Delsarte–Yudin and Cohn–Woo three-point bounds for 36 particles on the sphere S⁴ with the Gaussian core exp(−2.5r²)

N = 36 classical particles lie on the unit sphere in ℝ⁵, and r is the chord between two. The energy E sums exp(−2.5r²) over all 630 pairs, and E₀ is its minimum.

Bounds are rounded outwards (lower ones down, upper ones up). The percentages that pairs and triples leave or close come from the printed bounds.

With t = x·y = 1 − r²/2, a pair has f(t) = exp(5t − 5). The zonal polynomials of S⁴ are P₁ = t, P₂ = (5t² − 1)/4, P₃ = (7t³ − 3t)/4, P₄ = (21t⁴ − 14t² + 1)/8, P₅ = (33t⁵ − 30t³ + 5t)/8, P₆ = (429t⁶ − 495t⁴ + 135t² − 5)/64, … By the addition theorem, each structure factor S_k = 1 + (1/18) Σ_pairs P_k(t) is a sum of squares. For h = Σ c_k P_k,
E = 648 c₀ − 18 h(1) + Σ_pairs (f − h) + 18 Σ_(k≥1) c_k S_k,
so E₀ ≥ 648 c₀ − 18 h(1) if h ≤ f and c₁, c₂, … ≥ 0.

Where should h touch f? The uniform moments are ⟨t^j⟩ = 0, 1/5, 0, 3/35, 0, 1/21, … If S₁ to S_m vanished, a particle's 35 partners would have Σ t^j = 36⟨t^j⟩ − 1 = −1, 31/5, −1, 73/35, −1, 5/7, … up to j = m. Rule m, the Gauss or Radau quadrature for these sums, puts w partners at each root t of a polynomial. As f's derivatives are nonnegative, its Hermite interpolant there is an h ≤ f. Each has c_k ≥ 0, and proves E₀ ≥ 18 Σ w f. The last column is the rule's own 1 + Σ w P_(m+1)(t), which no real configuration can make negative. All entries are calculated from the unrounded t and w.
m | polynomial | t (w) | f(t) | lower bound | S_(m+1)
1 | 35t + 1 | −1/35 (35) | 0.005841 | 3.6 | −7.7
2 | (t + 1)(85t − 13) | −1 (5.51), 0.153 (29.49) | 4.540×10⁻⁵, 0.01448 | 7.68 | −7.7
3 | 75t² + 10t − 13 | −0.488 (15.92), 0.355 (19.08) | 0.0005864, 0.03975 | 13.82 | −2.3
4 | (t + 1)(91t² − 6t − 13) | −1 (1.37), −0.346 (17.79), 0.412 (15.84) | 4.540×10⁻⁵, 0.001192, 0.05296 | 15.486 | −1.1
5 | 56t³ + 35t² − 14t − 5 | −0.798 (3.71), −0.259 (16.73), 0.432 (14.56) | 0.0001246, 0.001846, 0.05843 | 15.879 | 2.3
At m = 6, the rule has a root outside (−1, 1). Rule 5 has S₇ = 3.1, S₈ = −0.53, S₉ = −0.037, S₁₀ = 1.6, S₁₁ = 1.1. Imposing S_k ≥ 0 up to k = 20 gives 15.905.

For an explicit h of degree 5, round the nodes to −0.8, −0.8, −0.3, −0.3, 0.4, 0.4 (doubled where h is tangent). Calculated unrounded and shown to 6 decimals, f's divided differences are
order 0: 0.000123, 0.000123, 0.001503, 0.001503, 0.049787, 0.049787
order 1: 0.000617, 0.00276, 0.007517, 0.068977, 0.248935
order 2: 0.004286, 0.009514, 0.087799, 0.257084
order 3: 0.010457, 0.065237, 0.241835
order 4: 0.045651, 0.147165
order 5: 0.084595
h = 0.000123 + 0.000617(t + 0.8) + 0.004286(t + 0.8)² + 0.010457(t + 0.8)²(t + 0.3) + 0.045651(t + 0.8)²(t + 0.3)² + 0.084595(t + 0.8)²(t + 0.3)²(t − 0.4)
= 0.006048 + 0.030296t + 0.088783t² + 0.17941t³ + 0.197922t⁴ + 0.084595t⁵
= 0.04077 + 0.127328 P₁ + 0.176585 P₂ + 0.146466 P₃ + 0.075399 P₄ + 0.020508 P₅.
Here f − h = (t + 0.8)²(t + 0.3)²(t − 0.4)² f⁽⁶⁾(ξ)/720 ≥ 0, h(1) = 0.5871 and E₀ ≥ 15.85.

Could real particles follow rule 5? Call its shells A, B, C. The polynomials ℓ_a = Σ ℓ_ak P_k that are 1 on shell a and 0 on the others are 0.1329 − 0.261 P₁ + 1.2063 P₂, 0.3887 − 0.9826 P₁ − 2.1475 P₂, 0.4784 + 1.2436 P₁ + 0.9412 P₂. Sums of their products would be uniform averages, so a pair in shell c, at t, would carry 36 Σ ℓ_ak ℓ_bk P_k(t)/n_k − ℓ_a(1)δ_bc − ℓ_b(1)δ_ac triangles with the other sides a and b, where n_k = 1, 5, 14 counts harmonics. The table uses the unrounded t and ℓ, and takes each triangle on one of its sides.
ab on c | Gram determinant | count
AA on A | −1.927 | 0.132
AB on A | −0.671 | −0.511
AC on A | 0.09 | 3.085
BB on A | 0.122 | 6.367
BC on A | 0.288 | 10.877
CC on A | −0.308 | 0.598
BB on B | 0.764 | 7.15
BC on B | 0.737 | 7.173
CC on B | 0.463 | 4.979
CC on C | 0.601 | 7.687
The count is negative for AB on A. The count is positive, although a negative determinant forbids the triangle, for AA on A and CC on A.

For three distinct particles x, y, z let u = x·y, v = x·z, p = y·z − uv and q = (1 − u²)(1 − v²). The zonal polynomials of the azimuths about x become Q₀ = 1, Q₁ = p, Q₂ = (4p² − q)/3, Q₃ = 2p³ − pq, Q₄ = (16p⁴ − 12p²q + q²)/5, Q₅ = (16p⁵ − 16p³q + 3pq²)/3, … Averaged over triples, M_k[i, j] = 34⟨u^i v^j Q_k⟩ + ⟨u^(i+j) (1 − u²)^k⟩ is positive semidefinite, by the same addition theorem, and the Gram determinant requires q ≥ p². A semidefinite program adds this up to total degree D, and interval arithmetic verifies its bound.
D | moments | nearest shells t (w) with w > 0.06, uncertified | lower bound | seconds
10 | 66 | −1 (0.1), −0.86 (2), −0.51 (5.5), −0.2 (13.2), 0.44 (14.2) | 15.946 | 2.0
12 | 101 | …, −0.89 (1.5), −0.55 (5.4), −0.21 (13.4), 0.3 (2.3), 0.45 (12.3) | 15.992 | 0.99
14 | 146 | …, −0.57 (3.1), −0.38 (6.9), −0.14 (9.1), 0.38 (5.9), 0.47 (8.3) | 16.011 | 3.1
16 | 203 | …, −0.46 (7.6), −0.21 (7.1), −0.08 (4.3), 0.43 (12.5), 0.52 (1.4) | 16.041 | 13
At D = 16 the partners aren't all resolved into sharp shells. Each t is a group's mean, and the rms spread about the means is 0.05.

The best of 1000 numerical descents has, numerically, 2 kinds of site (24 + 12), with t from −1 to 0.531. Its verified energy gives 16.041 ≤ E₀ ≤ 16.177. Random positions average 30.24, so the correlation energy (the amount that the upper bound saves) is 14.06. Pairs alone leave 1.9% of the correlation energy. Triples close 15.1% of that at D = 10, 32.0% at D = 12, 39.0% at D = 14 and 50.0% at D = 16, leaving 0.97%.

At D = 12 the gain over pairs (uncertified) falls to 87% without M₀, 9% without M₁, 37% without M₂ and 69% without M₃. It stays above 95% without any one of q ≥ p², M₄ and M₅. These tests don't cover the other constraints. At D = 16, S₁ to S₉ are 0, 0.00096, 0, 0.0019, 0.083, 2.7, 1.7, 0.61, 0.20 in the relaxed optimum (where 0 means under 10⁻⁴) and 0, 0.00049, 0, 0.0084, 0, 3.6, 0, 1.7, 0 in the trial. On the trial, the certificate's slack comes from penalized triangles (45%), M₄ (25%), M₃ (15%), M₂ (8%) and smaller terms (7%).